Error bounds on the C2–C3 π bond order in azete

Azete, C₃H₃N, is the planar ring N–CH–CH–CH, numbered 1 to 4 in that order. The ring atoms lie on a circle in the yz plane, with z pointing from its centre to N1 and numbers increasing from +z towards +y, and outside bonds are radial. It has N1–C2 = 1.28, C2–C3 = 1.55, C3–C4 = 1.34, C4–N1 = 1.55 and C–H = 1.09 Å. Ĥ is the Coulomb Hamiltonian of 4 π electrons (24 more are frozen) in 4 orbitals: π₁² π₂² of Hartree–Fock (RHF) in cc-pVDZ, and the 2 virtual π combinations closest to the STO-3G space. Its rounded integrals define a finite-basis problem, not the continuum one. Energies are in mEh, with totals counted from E(RHF) = −169.648 Eh. The Fock levels are π₁ −521 (34% on N1), π₂ −316 (34% on C3), π₃ 171 (32% on C2) and π₄ 360 (28% on C3). Percentages are uncertified weights of orbitals on atoms and, below, of vectors in excitations i → a of the RHF determinant (only the largest are listed).

ψ is the lowest of 20 ¹A′ states (in Cs), and A is the C2–C3 π bond order, ½(u†v + v†u) summed over spin, for their atomic p_x orbitals u and v. Operators are projected on these states. Atomic orbitals are the valence STO-3G functions, projected on the active orbitals and Löwdin-orthogonalized. Enclose ⟨A⟩ in ψ from the means E, a and standard deviations σ, Δ of Ĥ, A in trial states φ: the normalized Møller–Plesset wavefunctions through a given order. A sharp floor under the second level may be used. Bounds are rounded outwards. Widths are taken from the printed bounds; other table entries, intermediate steps and diagnostics use unrounded values.

As an exception, ratios quoted in the text come from the printed numbers. Bounds on sin θ and the margin after ± are rounded up, and the worst-case cos θ down.

The one-electron matrix of A has the rounded eigenvalues −0.5, 0 (×2), 0.5. Filling the unrounded ones from either end with 2 pairs gives A₋ = −1 ≤ A ≤ A₊ = 1. Shell by shell, RHF gives 2×0.2296 (π₁) − 2×0.2155 (π₂) ≈ 0.028. The determinant's Δ² = 2×0.245² (π₂ → π₄) + 2×0.241² (π₁ → π₃) + 2×0.0808² (π₂ → π₃) + … ≈ 0.501², and its σ² = 219² is 48% π₁ π₂ → π₃ π₄, 18% π₂² → π₄² and 17% π₁² → π₃². The second ¹A′ level (64% π₂ → π₃), rounded down, is β = 205. A verified Cholesky factorization of Ĥ − β plus a rank-one term proves that only ψ lies below it (this step needs the whole matrix, and is not timed below).

Write ψ = φ cos θ + χ sin θ, with χ ⊥ φ. Any admixture of levels above β adds to the spread of φ's energy, so (Temple, Eckart) tan θ ≤ σ/(β − E), which for order 1 is 99.02/(205 + 50.0): at worst, sin θ = 0.3620 and cos θ = 0.9321. If B ⪰ 0 has mean b in φ, Cauchy–Schwarz gives ⟨B⟩ ≥ ⟨ψ|B|φ⟩²/b ≥ (b cos θ − Δ sin θ)²/b for a positive bracket (Weinhold). Here a = 0.030 and Δ = 0.5079. For B = A + 1 the bracket is 1.030×0.9321 − 0.5079×0.3620 = 0.776, so ⟨A⟩ ≥ −1 + 0.776²/1.030 ≈ −0.42. For B = 1 − A the bracket is 0.970×0.9321 − 0.5079×0.3620 = 0.720, so ⟨A⟩ ≤ 1 − 0.720²/0.970 ≈ 0.47. Without Δ, the bound a ± (A₊ − A₋) sin θ = 0.030 ± 0.724 is 1.6 times as wide.

The same steps for each trial state, with the milliseconds taken to find it, give:
φ | dimension | ms | E | σ | a | Δ | sin θ ≤ | lower | upper
RHF | 1 | <0.1 | 0.0 | 219 | 0.028 | 0.501 | 0.730 | −0.89 | 0.91
order 1 | 15 | <0.1 | −50.0 | 99.0 | 0.030 | 0.508 | 0.362 | −0.42 | 0.47
order 2 | 20 | <0.1 | −61.0 | 51.7 | 0.033 | 0.509 | 0.191 | −0.19 | 0.25
order 3 | 20 | <0.1 | −63.9 | 28.3 | 0.036 | 0.511 | 0.105 | −0.08 | 0.15
order 4 | 20 | <0.1 | −64.8 | 15.4 | 0.039 | 0.514 | 0.0570 | −0.03 | 0.10
order 6 | 20 | 0.1 | −65.1 | 4.63 | 0.043 | 0.519 | 0.0172 | 0.024 | 0.061
order 8 | 20 | 0.2 | −65.2 | 1.62 | 0.045 | 0.522 | 0.00599 | 0.038 | 0.051

The RHF value, 0.0282, is first excluded by order 8, and that proves that correlation in this space raises ⟨A⟩ by 0.009 to 0.023. The width at order 8 is 75% of 0.0174, the distance from RHF's 0.0282 to the uncertified true 0.0456.

Diagonalization (uncertified) gives E₀ = −65.17 and ⟨A⟩ = 0.0456, and locates the slack. For some of the trial states, the table compares the bound on sin θ that an exact E₀ would allow with the true value, and then shows what the error χ is made of and how much it changes ⟨A⟩:
φ | E − E₀ | Eckart's √((E − E₀)/(β − E₀)) | true sin θ | χ | cosine of χ and (A − a)φ | linear term, sin 2θ ⟨χ, Aφ⟩ | ⟨A⟩ − a
order 1 | 15 | 0.24 | 0.16 | 83% doubles | 0.023 | 0.0038 | 0.016
order 2 | 4.2 | 0.13 | 0.092 | 74% doubles | 0.089 | 0.0083 | 0.013
order 3 | 1.2 | 0.068 | 0.052 | 71% doubles | 0.15 | 0.0081 | 0.0098
order 4 | 0.37 | 0.037 | 0.030 | 75% doubles | 0.20 | 0.0062 | 0.0068
order 6 | 0.040 | 0.013 | 0.010 | 91% doubles | 0.25 | 0.0028 | 0.0028

At order 2, the bound on sin θ is 2.1 times the truth: it allows for an error only 270 above E₀, while the root-mean-square excitation is 561. For order 2, (A − a)φ is 95% singles and χ mainly doubles, and taking the two as parallel overstates the linear term 11-fold.

With order 8's sin θ ≤ 0.00599, the same quantity at some other places is bounded too:
place | range | RHF | a | Δ | lower | upper
N1–C2 | [−1, 1] | 0.985 | 0.897 | 0.423 | 0.891 | 0.902
C3–C4 | [−1, 1] | 0.9963 | 0.9079 | 0.410 | 0.9029 | 0.9128
C4–N1 | [−1, 1] | −0.014 | 0.009 | 0.524 | 0.002 | 0.016

This proves the order C4–N1 < C2–C3 < N1–C2 < C3–C4.